Onsager's bound for 30 line charges in an anisotropic harmonic trap

30 classical line charges (or point vortices) move in a plane, each of charge q = 1. A pair at distance r has the energy −qq′ ln r, and the trap gives each particle (x² + 3y²)/2. Enclose the lowest energy E₀.

Bounds are rounded outwards (lower ones down, upper ones up). Gaps come from the printed bounds.

Onsager's idea is to smear each charge over a disc of radius a. By Newton's theorem that can only lower the repulsions, and it adds the self-energy q²(1/8 − ½ ln a). The result is a charged fluid, whose energy is convex in its density, so it can't lie below the fluid's equilibrium.

The fluid. A uniform ellipse with charge Q = 30 and semi-axes X, Y has the inner field 2Q(x/X, y/Y)/(X + Y). To cancel the trap it needs X(X + Y) = 60 and Y(X + Y) = 20. So (X + Y)² = 80, X = 6.7082 and Y = 2.2361. Its energy is Q²[3/8 − ½ ln((X + Y)/2)] = 900[3/8 − ¼ ln(20)] = −336.540.

Smearing also raises a particle's trap energy by (1/2)qa². The two costs are least at a² = (1/2)q, when the disc has the fluid's density, and then total q²(3/8 − ½ ln a). So a = 0.7071, and with the unrounded a each particle costs 0.54829. Subtracting 16.449 gives E₀ ≥ −352.989.

The best of 300 numerical descents gives −352.989 ≤ E₀ ≤ −352.785. Smearing adds 3.750 to each of its second moments Σqx², which the table compares with the fluid's.
axis | fluid's edge | farthest particle | fluid's moment | crystal's | smeared crystal's
x | 6.71 | 6.07 | 337.5 | 333.4 | 337.2
y | 2.24 | 1.72 | 37.50 | 33.88 | 37.63

Overlapping discs account for 10.9% of the gap (uncertified, from unrounded values): 51 pairs within 1.41, the closest at 1.19. The rest is the smeared crystal's energy above the fluid's. Relative to Σq² = 30, the gap is 0.68%. Other shapes, each at its best size, do no better:
smearing | lower bound | gap
hollow rings | −354.44 | 5.5%
Gaussian clouds | −353.568 | 2.6%